Bose–Hubbard model on the three-dimensional Lieb lattice at filling 3/2

Each site of the infinite three-dimensional Lieb lattice (A sites at the corners of cubes and B sites on their edges) holds any number of bosons, n = b†b. An A site (1/4 of all) has 6 neighbours, and a B site has 2 neighbours.
H = −Σ_⟨ij⟩ K_ij + Σ u_i, with K_ij = b_i†b_j + h.c. and u = 2n(n − 1).
Bound e, the lowest energy per site at mean density ⟨n⟩ = 3/2.

Bounds and percentage ranges are rounded outwards (lower ends down, upper ends up). Gaps and other percentages come from the printed numbers.

Anderson's bound writes H as a sum of overlapping cluster Hamiltonians h, each at least its lowest level. A chemical potential handles the density: replacing u by v = u − 1.9n shifts e by −2.85. Each h conserves N = Σ n, so small N can be diagonalized (levels at or near the minimum are rounded down, to certified floors). For the tail of large N, h is bounded by a sum of one-site floors, since ±K_ij ≤ n_i + n_j.
A bond, from A to B, has h = −K₁₂ + (1/6)v₁ + ½v₂. On |0, 3⟩, |1, 2⟩, |2, 1⟩, |3, 0⟩ it is [3.15, −√3, 0, 0; −√3, −13/60, −2, 0; 0, −2, −11/12, −√3; 0, 0, −√3, 1.05]. For N = 0…5 the lowest levels are 0, −1.682, −2.708, −3.2085, −3.203, −2.698. For whole n the floor is (1/3)n² − 1.65n ≥ 0.7n − 61/15 on A and n² − 2.95n ≥ 0.7n − 3.3 on B, so h ≥ 0.7N − 221/30, which is at least −3.1667 from N = 6 on. So e ≥ 2.85 + 3/2 × (−3.2085) ≥ −1.963.

For the star of bonds around an A site, let h be u − 1.94n at the centre, plus the mean of 3u − 5.82n − 6K over its 6 neighbours. For N = 0…13 the lowest levels are 0, −3.952, −6.914, −9.397, −11.528, −13.353, −14.885, −16.123, −17.057, −17.679, −17.9881, −17.987, −17.68, −17.069, and none is below −16.153 from there to N = 17. For whole n the floor is 2n² − 9.94n ≥ 2.04n − 17.94 on the centre and n² − 2.97n ≥ 2.04n − 6.03 on each of 6 tips, so h ≥ 2.04N − 54.12, which is at least −17.4 from N = 18 on. The stars add up to H with u replaced by u − 1.94n, so e ≥ 2.91 + 1/4 × (−17.9881) ≥ −1.588.

Trial states bound e from above. The best Gutzwiller product of one-site states that was found has probabilities P(0), P(1), … ≈ 0.052, 0.292, 0.403, 0.202, 0.046, 0.005, <0.001, … with |⟨b⟩| = 1.33 on A, and 0.098, 0.505, 0.338, 0.056, 0.003, <0.001, … with |⟨b⟩| = 1.07 on B. From its unrounded amplitudes, on-site energy 2.918 and hopping −4.287 give e ≤ −1.369. Products of clusters of 2 and 1 sites, holding 1/6 of the bonds, give −1.381. Those of 4 sites, holding 1/2 of the bonds, give −1.407.

In the table, a cluster's bonds first have equal weights within a class, each with its share of its ends. Then each u, n and bond gets its own weight. The chemical potential is optimized for every entry. Sectors up to the listed N (lower for a row's smaller clusters) are certified one by one, on symmetric states, which hold the lowest level by Perron–Frobenius. A double star is a bond and every bond that touches it. An asterisk means that the tail's floor is reached, so a higher N could do better. Gaps from the reweighted bounds to −1.407 are relative to T = 4.30, the size of the hopping energy in the cluster product.
clusters | sites | N ≤ | states in the largest sector | e ≥ (equal) | e ≥ (reweighted) | gap | seconds
bonds | 2 | 24 | 25 | −1.961 | −1.961 | 13% | 0.1
stars | 7, 3 | 21 | 1844 | −1.628 | −1.588 | 4.2% | 1
double stars | 8 | 23 | 51328 | −1.577 | −1.561* | 3.6% | 20

For the double stars, leaving the weights of n, of u or of the bonds unoptimized gives −1.565, −1.572 or −1.570. With all weights free, also making equivalent sites agree on every P(n) up to n = 5 gives −1.558. Thus −1.558 ≤ e ≤ −1.407, and the Gutzwiller bound is too high by 0.88% to 4.4% of T.

With the hopping scaled by s, using reweighted stars:
s | e ≥ | Gutzwiller e ≤ | its largest |⟨b⟩|
1/4 | 1.359 | 1.443 | 1.07
1/2 | 0.480 | 0.626 | 1.21
3/4 | −0.517 | −0.329 | 1.28
5/4 | −2.709 | −2.465 | 1.37
3/2 | −3.861 | −3.600 | 1.41
2 | −6.236 | −5.949 | 1.46
As e is concave in s, the true hopping energy at s = 1 is at least (−6.236 + 1.407)/1 = −4.829 and at most (−1.407 − 0.48)/0.5 = −3.774.